Error bounds on the kinetic energy of HSLi

HSLi lies in the yz plane, with z pointing from S to Li and H on the +y side. It has S–H = 1.36 Å, S–Li = 2.14 Å and ∠HSLi = 94°. Ĥ is the Coulomb Hamiltonian of 8 electrons (12 more are frozen) in 7 orbitals: 6a′² 7a′² 8a′² 2a″² of Hartree–Fock (RHF) in cc-pVDZ, and the span of their 3 most occupied MP2 natural virtuals. Its rounded integrals define a finite-basis problem, not the continuum one. Energies are in mEh, with totals counted from E(RHF) = −405.603 Eh. The Fock levels are 6a′ −857 (74% on S), 7a′ −457 (66% on S), 8a′ −329 (94% on S), 2a″ −301 (92% on S), 9a′ 423 (50% on H), 3a″ 551 and 10a′ 598. Percentages are uncertified weights of orbitals on atoms and, below, of vectors in excitations i → a of the RHF determinant (only the largest are listed).

ψ is the lowest of 260 ¹A′ states (in Cs), and A is the kinetic energy, ½Σp² over the 8 active electrons (in Eh). Operators are projected on these states. Enclose ⟨A⟩ in ψ from the means E, a and standard deviations σ, Δ of Ĥ, A in trial states φ: the normalized Møller–Plesset wavefunctions through a given order. A sharp floor under the second level may be used. Bounds are rounded outwards. Widths are taken from the printed bounds; other table entries, intermediate steps and diagnostics use unrounded values.

As an exception, ratios quoted in the text come from the printed numbers. Bounds on sin θ and the margin after ± are rounded up, and the worst-case cos θ down.

The one-electron matrix of A has the rounded eigenvalues 0.54, 0.65, 0.85, 2.23, 2.53, 2.71, 2.91. Filling the unrounded ones from either end with 4 pairs gives A₋ = 8.5 ≤ A ≤ A₊ = 20.8. Shell by shell, RHF gives 2×2.073 (6a′) + 2×1.423 (7a′) + 2×1.563 (8a′) + 2×1.487 (2a″) ≈ 13.09. The determinant's Δ² = 2×1.08² (2a″ → 3a″) + 2×0.972² (8a′ → 10a′) + 2×0.568² (7a′ → 9a′) + 2×0.419² (6a′ → 9a′) + 2×0.370² (6a′ → 10a′) + 2×0.187² (8a′ → 9a′) + … ≈ 2.36², and its σ² = 260² is 20% 7a′² → 9a′², 15% 7a′ 8a′ → 9a′ 10a′ and 13% 8a′ 2a″ → 3a″ 10a′. The second ¹A′ level (93% 8a′ → 9a′), rounded down, is β = 374. A verified Cholesky factorization of Ĥ − β plus a rank-one term proves that only ψ lies below it (this step needs the whole matrix, and is not timed below).

Write ψ = φ cos θ + χ sin θ, with χ ⊥ φ. Any admixture of levels above β adds to the spread of φ's energy, so (Temple, Eckart) tan θ ≤ σ/(β − E), which for order 1 is 68.72/(374 + 42.7): at worst, sin θ = 0.1628 and cos θ = 0.9866. If B ⪰ 0 has mean b in φ, Cauchy–Schwarz gives ⟨B⟩ ≥ ⟨ψ|B|φ⟩²/b ≥ (b cos θ − Δ sin θ)²/b for a positive bracket (Weinhold). Here a = 13.11 and Δ = 2.088. For B = A − 8.5 the bracket is 4.61×0.9866 − 2.088×0.1628 = 4.21, so ⟨A⟩ ≥ 8.5 + 4.21²/4.61 ≈ 12.3. For B = 20.8 − A the bracket is 7.69×0.9866 − 2.088×0.1628 = 7.25, so ⟨A⟩ ≤ 20.8 − 7.25²/7.69 ≈ 14.0. Without Δ, the bound a ± (A₊ − A₋) sin θ = 13.11 ± 2.01 is 2.4 times as wide.

The same steps for each trial state, with the milliseconds taken to find it, give:
φ | dimension | ms | E | σ | a | Δ | sin θ ≤ | lower | upper
RHF | 1 | <0.1 | 0.0 | 260 | 13.09 | 2.36 | 0.572 | 9.7 | 17.6
order 1 | 51 | 0.3 | −42.7 | 68.7 | 13.11 | 2.09 | 0.163 | 12.3 | 14.0
order 2 | 222 | 0.4 | −45.5 | 23.5 | 13.12 | 2.05 | 0.0560 | 12.87 | 13.37
order 3 | 260 | 0.5 | −45.8 | 8.48 | 13.12 | 2.04 | 0.0203 | 13.03 | 13.21
order 4 | 260 | 0.6 | −45.9 | 3.25 | 13.123 | 2.04 | 0.00775 | 13.090 | 13.155
order 6 | 260 | 0.8 | −45.9 | 0.521 | 13.124 | 2.04 | 0.00125 | 13.118 | 13.129
order 8 | 260 | 1 | −45.9 | 0.0901 | 13.1237 | 2.04 | 0.000215 | 13.1228 | 13.1246

The RHF value, 13.09038, is first excluded by order 6, and order 8 proves that correlation in this space raises ⟨A⟩ by 0.0324 to 0.0343 Eh. The width at order 8 is 5.4% of 0.0333, the distance from RHF's 13.0904 to the uncertified true 13.1237.

Diagonalization (uncertified) gives E₀ = −45.86 and ⟨A⟩ = 13.12371, and locates the slack. For some of the trial states, the table compares the bound on sin θ that an exact E₀ would allow with the true value, and then shows what the error χ is made of and how much it changes ⟨A⟩:
φ | E − E₀ | Eckart's √((E − E₀)/(β − E₀)) | true sin θ | χ | cosine of χ and (A − a)φ | linear term, sin 2θ ⟨χ, Aφ⟩ | ⟨A⟩ − a
order 1 | 3.2 | 0.087 | 0.050 | 73% doubles | 0.062 | 0.013 | 0.015
order 2 | 0.37 | 0.030 | 0.017 | 65% doubles | 0.072 | 0.0051 | 0.0055
order 3 | 0.050 | 0.011 | 0.0065 | 63% doubles | 0.086 | 0.0023 | 0.0023
order 4 | 0.0074 | 0.0042 | 0.0025 | 61% doubles | 0.095 | 0.00097 | 0.00097
order 6 | 0.00019 | 0.00068 | 0.00040 | 56% doubles | 0.097 | 0.00016 | 0.00016

At order 2, the bound on sin θ is 3.3 times the truth: it allows for an error only 420 above E₀, while the root-mean-square excitation is 1350. For order 2, (A − a)φ is 95% singles and χ mainly doubles, and taking the two as parallel overstates the linear term 14-fold.

With order 8's sin θ ≤ 0.000215, other observables are bounded too:
observable | range | RHF | a | Δ | lower | upper
dipole moment μ_z, Σqz over all charges q, about the centre of nuclear charge (in D) | [−10.1, 20.1] | 7.0566 | 6.9499 | 4.29 | 6.9480 | 6.9518
spatial extent, Σr² over the 8 active electrons, about the centre of nuclear charge (in a₀²) | [34.8, 69.2] | 47.2392 | 47.2895 | 5.46 | 47.2871 | 47.2919

Varying ∠HSLi, with new orbitals, order 8 gives:
∠HSLi | β − E | σ | sin θ ≤ | range | a | Δ | lower | upper
90° | 419 | 0.0927 | 0.000222 | [8.5, 20.8] | 13.1247 | 2.03 | 13.1237 | 13.1256
94° | 420 | 0.0901 | 0.000215 | [8.5, 20.8] | 13.1237 | 2.04 | 13.1228 | 13.1246
120° | 407 | 0.0770 | 0.000190 | [8.2, 21] | 13.0980 | 2.15 | 13.0971 | 13.0989
140° | 391 | 0.0766 | 0.000197 | [8, 20.4] | 13.0655 | 2.12 | 13.0646 | 13.0664
160° | 382 | 0.0911 | 0.000239 | [7.9, 19.8] | 13.0309 | 2.04 | 13.0299 | 13.0320